The best shape of cluster for the Hubbard model on the square lattice at n = 3/4

Spin-½ electrons move on an infinite two-dimensional lattice. The bond vectors, in the lattice basis, are (1,0), (0,1). Each site has four bonds.

  H = −Σ_bonds t T_ij + Σ_sites U d_i,

with T_ij = Σ_σ (c†_iσ c_jσ + h.c.), n_i = n_i↑ + n_i↓ and d_i = n_i↑ n_i↓. Here t = 1 and U = 8. There are n = 3/4 electrons per site, and e is the ground-state energy per site.

Which of these clusters of seven sites gives the highest lower bound on e? Sites are named by position, so 10 is the site at (1,0).
  (a) 01 02 03 10 11 13 21
  (b) 01 02 03 10 11 21 22
  (c) 01 02 11 20 21 22 31
  (d) 02 10 11 12 13 22 32
  (e) 00 01 02 10 11 21 22
  (f) 01 02 10 11 12 13 21
  (g) 00 01 02 10 11 12 20
  (h) 01 02 10 11 12 20 21
  (i) 00 01 02 10 11 12 21

Bounds are rounded outwards (lower ones down, upper ones up). Gaps come from the printed numbers.

Averaging a ground state over the lattice's symmetries keeps its energy and gives equivalent terms equal means. So if a cluster operator h has the same total coefficient, for each type of term, as one cell of H − μ Σ n_i, then e − 0.75μ = ⟨h⟩, which is at least the lowest level λ of h over all sectors of particle number and Sᶻ. Each bound has its own best μ, and a cluster's means refer to a mixture of the lowest states of h with the right density. A cell has two bonds, so with the sites numbered as listed, equal weights are:
cluster | bonds | shape | weight of a bond | of a site
(a) | 12 15 23 36 45 57 | tree | 1/3 | 1/7
(b) | 12 15 23 45 56 67 | tree | 1/3 | 1/7
(c) | 12 13 35 45 56 57 | tree | 1/3 | 1/7
(d) | 14 23 34 45 46 67 | tree | 1/3 | 1/7
(e) | 12 14 23 25 45 56 67 | 4-ring, three dangling sites | 2/7 | 1/7
(f) | 12 14 25 34 45 47 56 | 4-ring, three dangling sites | 2/7 | 1/7
(g) | 12 14 23 25 36 45 47 56 | two 4-rings, one dangling site | 1/4 | 1/7
(h) | 12 14 25 34 36 45 47 67 | two 4-rings | 1/4 | 1/7
(i) | 12 14 23 25 36 45 56 57 | two 4-rings, one dangling site | 1/4 | 1/7

Upper bounds come from trial states. Uncorrelated sites, filled at random so as to minimize just the on-site terms, have energy 0. A Hartree–Fock state in a quadrupled cell (local spins up to 0.41, a net spin of 0.13 per site, densities that differ by up to 0.23 on equivalent sites) gives e ≤ −0.7290. Separate strips holding 7/8 of the bonds, in matrix-product states of bond dimension 120, give e ≤ −0.8562. A gap is the distance from a lower bound to −0.8562, relative to the energy 0.8562 gained over the uncorrelated sites.

Each bound is at its best μ. N lists the particle numbers in one optimal mixture, with uncertified probabilities.
cluster | equal weights | optimized weights | gap | N | seconds
(a) | −1.6795 | −1.5407 | 80% | 5 (0.75), 6 (0.25) | 1
(b) | −1.7082 | −1.5280 | 78% | 5 (0.75), 6 (0.25) | 2
(c) | −1.5859 | −1.3435 | 57% | 5 (0.75), 6 (0.25) | 2
(d) | −1.5880 | −1.3369 | 56% | 5 (0.75), 6 (0.25) | 1
(e) | −1.5137 | −1.3310 | 55% | 5 (0.75), 6 (0.25) | 2
(f) | −1.4537 | −1.2865 | 50% | 5 (0.75), 6 (0.25) | 1
(g) | −1.3601 | −1.2660 | 48% | 5 (0.75), 6 (0.25) | 2
(h) | −1.3054 | −1.2338 | 44% | 4 (0.208), 5 (0.335), 6 (0.457) | 0.9
(i) | −1.3477 | −1.2356 | 44% | 5 (0.75), 6 (0.25) | 1

Cluster (h) is best either way. Here a cluster with more bonds always gives the better optimized bound. Reweighting helps (d) most, by 0.2511.

The weights of (a), at μ = 1.07, round to
  h = −0.2 T_12 − 0.68 T_15 − 0.06 T_23 − 0.02 T_36 − 1.04(T_45 + T_57)/2 + 1.72 d_1 + 0.52 d_2 + 0.15 d_3 + 1.53(d_4 + d_7)/2 + 4.06 d_5 + 0.02 d_6 − 0.22 n_1 − 0.03 n_2 − 0.02 n_3 − 0.28(n_4 + n_7)/2 − 0.52 n_5.
With 0, 1, 2, … electrons the lowest levels are about 0.00, −1.37, −2.11, −2.27, −2.339, −2.344, −2.343, −2.320, −2.23, −2.08, −1.56, −0.95, −0.08, 1.96, 5.86. The proved minimum gives e ≥ −2.3444 + 1.07 × 0.75 = −1.5419. A separate certificate, not shown, has less rounded coefficients, and its own minimum over all particle numbers gives −1.5407.

The weights of (i), at μ = 1.25, round to
  h = −0.4(T_12 + T_23)/2 − 0.27(T_14 + T_36)/2 − 0.45 T_25 − 0.67(T_45 + T_56)/2 − 0.21 T_57 + 1.31(d_1 + d_3)/2 + 1.78 d_2 + 1.65(d_4 + d_6)/2 + 3.02 d_5 + 0.24 d_7 − 0.17(n_1 + n_3)/2 − 0.32 n_2 − 0.25(n_4 + n_6)/2 − 0.47 n_5 − 0.04 n_7.
The levels are about 0.00, −1.08, −1.76, −1.96, −2.11, −2.173, −2.174, −2.11, −1.87, −1.31, −0.68, 0.06, 0.91, 2.67, 5.50. The proved minimum gives e ≥ −2.1742 + 1.25 × 0.75 = −1.2367. A separate certificate with less rounded coefficients gives −1.2356.

For (h), at μ = 1.34, h is the sum over rows of the coefficient times the average of the operators.
operators | equal share | mean at equal shares (uncertified) | optimized coefficient, rounded
T_ij, total −2:
  T_12, T_25, T_36, T_67 | 1/2 | 0.92 | −0.56
  T_14, T_34, T_45, T_47 | 1/2 | 0.72 | −1.44
d_i, total 8:
  d_1, d_3, d_5, d_7 | 4/7 | 0.04 | 3.6
  d_2, d_6 | 2/7 | 0.04 | 1.05
  d_4 | 1/7 | 0.05 | 3.35
n_i, total −1.34:
  n_1, n_3, n_5, n_7 | 4/7 | 0.78 | −0.62
  n_2, n_6 | 2/7 | 0.73 | −0.2
  n_4 | 1/7 | 0.66 | −0.52
The levels are about 0.00, −1.10, −1.73, −2.01, −2.239, −2.239, −2.239, −2.202, −1.78, −1.28, −0.67, 0.08, 0.88, 2.26, 5.32. The proved minimum gives e ≥ −2.2394 + 1.34 × 0.75 = −1.2344. A separate certificate with less rounded coefficients gives −1.2338. Equal weights let ⟨T_12⟩ exceed ⟨T_14⟩ by 0.20, and the optimum brings both to about 0.77.

The gap 0.3776 of (h) splits among the terms of H by the difference of their uncertified means:
term | coefficient per site | mean in the bound | in the best trial state | part of the gap
T_ij | −2 | 0.771 | 0.538 | 0.466
d_i | 8 | 0.039 | 0.028 | −0.088

Two shapes can share H, each adding its own λ. Pairing (h) with (a), (b), (c), (d), (e), (f), (g) or (i) gains nothing at this precision.

Result: −1.2338 ≤ e ≤ −0.8562, a gap of 44%. The lower bound comes from the separate certificate for cluster (h). The best mean-field energy found, −0.7290, is too high by 0.1272 to 0.5048.

With U set to zero, the optimized bounds become (a) −2.2289, (b) −2.2231, (c) −1.9365, (d) −1.9365, (e) −1.9758, (f) −1.9302, (g) −1.9177, (h) −1.8604 and (i) −1.8801, so the lead is unchanged.